An infinite doubly bridged ribbon of ZnCl₂, with a cell of 6.5 bohr and model ions

The chain runs along x with period a = 6.5 bohr, and each cell holds Zn at (0, 0, 0) and Cl at ±(1/2, 3.1, 0), given as (x/a, y, z) with y and z in bohr. The atoms are clamped model ions, with Z = 2, r_c = 0.9 for Zn, and Z = 7, r_c = 0.74 for Cl. They repel as point charges, and attract an electron by −Z[erf(2r/r_c + 2) + erf(2r/r_c − 2)]/2r. Electrons, N = 16 per cell, move in all of three-dimensional space with kinetic energy p²/2 and repulsion 1/r (atomic units). Bound the ground-state energy per cell, e, in the limit of long periodic supercells.

Bounds are rounded outwards (lower ones down, upper ones up). Gaps and percentages come from the printed numbers.

From below. Replace the repulsion by erf(r/s)/r with s = 1.4, which is smaller and has a positive Fourier transform. Its energy then lies above its tangent at any reference charge (Onsager). Neutralize each ion by Gaussian clouds ∝ exp(−r²/w²), with the charges Zn 2 (w = 2.7); Cl 7 (w = 1.5). The electrons become independent, and a cloud of charge q adds q erf(r/√(w² + s²))/r to its ion's potential, which makes it short-ranged:

r | 0.4 | 0.8 | 2 | 3 | 4
Zn | 0.45 | −0.22 | −0.35 | −0.11 | −0.031
Cl | 2.1 | −1.5 | −0.59 | −0.090 | −0.010

The constants per cell are −N/(s√π) = −6.448 for the electrons' self-energy, −22.309 for the clouds', and 0.784 from the leftover repulsions Σqq′ erfc(d/√(w² + w′² + s²))/d between sites at distance d. They come from these pairs, at unrounded d:

pair | d | number per cell | energy
Zn–Cl | 4.491 | 4 | 0.761
Cl–Cl | 6.200 | 1 | 0.004
Zn–Zn | 6.500 | 1 | 0.015
Cl–Cl | 6.500 | 2 | 0.004
others | – | – | 0.0001

Neumann walls can only lower the levels, so cut space at a centred tube of cross-section 15 × 11. Outside it the potential exceeds −0.0043, so nothing there lies below the Fermi level, −0.198. Each screened ion's potential is negative from the walls on, so adding its mirror images lowers the potential inside and makes it periodic. Those bands are certified with 4371 cosine and plane waves, where a Schur complement for the others costs 0.017, and on 16 k-points, where concavity in k costs 0.0073. With both allowances they sum to at least −6.122, and the occupied ones, with all but the farthest waves' part of that complement, are:

band | parity | near k = 0 | sampled range | electrons | energy
1 | even in y, even in z | −0.816 | −0.816 to −0.808 | 2 | −1.624
2 | odd in y, even in z | −0.807 | −0.807 to −0.799 | 2 | −1.606
3 | even in y, even in z | −0.307 | −0.323 to −0.304 | 2 | −0.620
4 | odd in y, even in z | −0.218 | −0.280 to −0.217 | 2 | −0.491
5 | even in y, even in z | −0.214 | −0.272 to −0.214 | 2 | −0.504
6 | even in y, odd in z | −0.231 | −0.231 to −0.211 | 2 | −0.442
7 | odd in y, even in z | −0.198 | −0.214 to −0.198 | 2 | −0.413
8 | odd in y, odd in z | −0.213 | −0.213 to −0.199 | 2 | −0.412
The energies total −6.112. Concavity, the farthest waves and rounding take off another 0.010.

From above. Take Bloch orbitals that vanish on the walls (3864 waves, periodic parts frozen around each of 6 k-points). Confining the electric field to the tube can only raise its energy (Thomson), which bounds the electrostatics by an Ewald sum over mirror images, whose cores only repel. The freezing damps exchange at separation r by no more than a factor 1 − (r/21)², and what lies beyond is negative and dropped.

trial state | kinetic | ions and Hartree ≤ | exchange ≤ | e ≤ | time
unpolarized | 9.919 | −33.461 | −5.376 | −28.91 | 5 s

The lower bound depends on the clouds as follows, each with its own s. The sums list the three constants in the order above, and gaps are relative to the trial state's exchange energy.

clouds | s | constants + bands | e ≥ | gap to −28.91, over 5.376 | time
points (w = 0) | 2.1 | −4.299 − 27.403 + 0.031 − 6.050 | −37.73 | 164% | 4 s
Zn 2 (w = 2.7); Cl 7 (w = 1.5) | 1.4 | −6.448 − 22.309 + 0.784 − 6.122 | −34.10 | 97% | 4 s

At fixed clouds, s trades two losses, measured here in the best trial state: the dropped repulsion erfc(r/s)/r, mirror images included, and the energy of the density's fluctuations about its mean.

s | dropped repulsion | fluctuations | constants + bands | e ≥
0.63 | 0.506 | 9.39 | −14.329 − 25.569 + 0.559 − 1.390 | −40.73
0.98 | 1.22 | 4.73 | −9.211 − 24.234 + 0.638 − 2.548 | −35.36
1.4 | 2.43 | 2.52 | −6.448 − 22.309 + 0.784 − 6.122 | −34.10
1.8 | 3.82 | 1.55 | −5.015 − 20.408 + 0.988 − 10.500 | −34.94
2.1 | 4.95 | 1.13 | −4.299 − 19.041 + 1.190 − 13.916 | −36.07

The walls can also be moved in. The spreads are the electrons' uncertified rms y and z.

tube | potential outside ≥ | e ≥ (Neumann) | spread | e ≤ (Dirichlet) | spread
11 × 7 | −0.30 | −34.97 | some at the floor | −28.14 | 3.02, 1.10
13 × 9 | −0.041 | −34.17 | 3.20, 1.19 | −28.81 | 3.12, 1.18
15 × 11 | −0.0043 | −34.10 | 3.17, 1.17 | −28.91 | 3.16, 1.21

So −34.10 ≤ e ≤ −28.91, a gap of 0.324 per electron. Per cell it is 97% of the trial exchange energy and 18% of the upper bound's size. Narrowing the tube to 11 × 7 costs 0.87 below and 0.77 above, and there the proved floor outside, which is not sharp, limits the Fermi level. At s = 1.4 the two losses make up 46.8% and 48.6% of the gap, and the band sum's allowances 0.5%, which leaves 4.1% for the rest.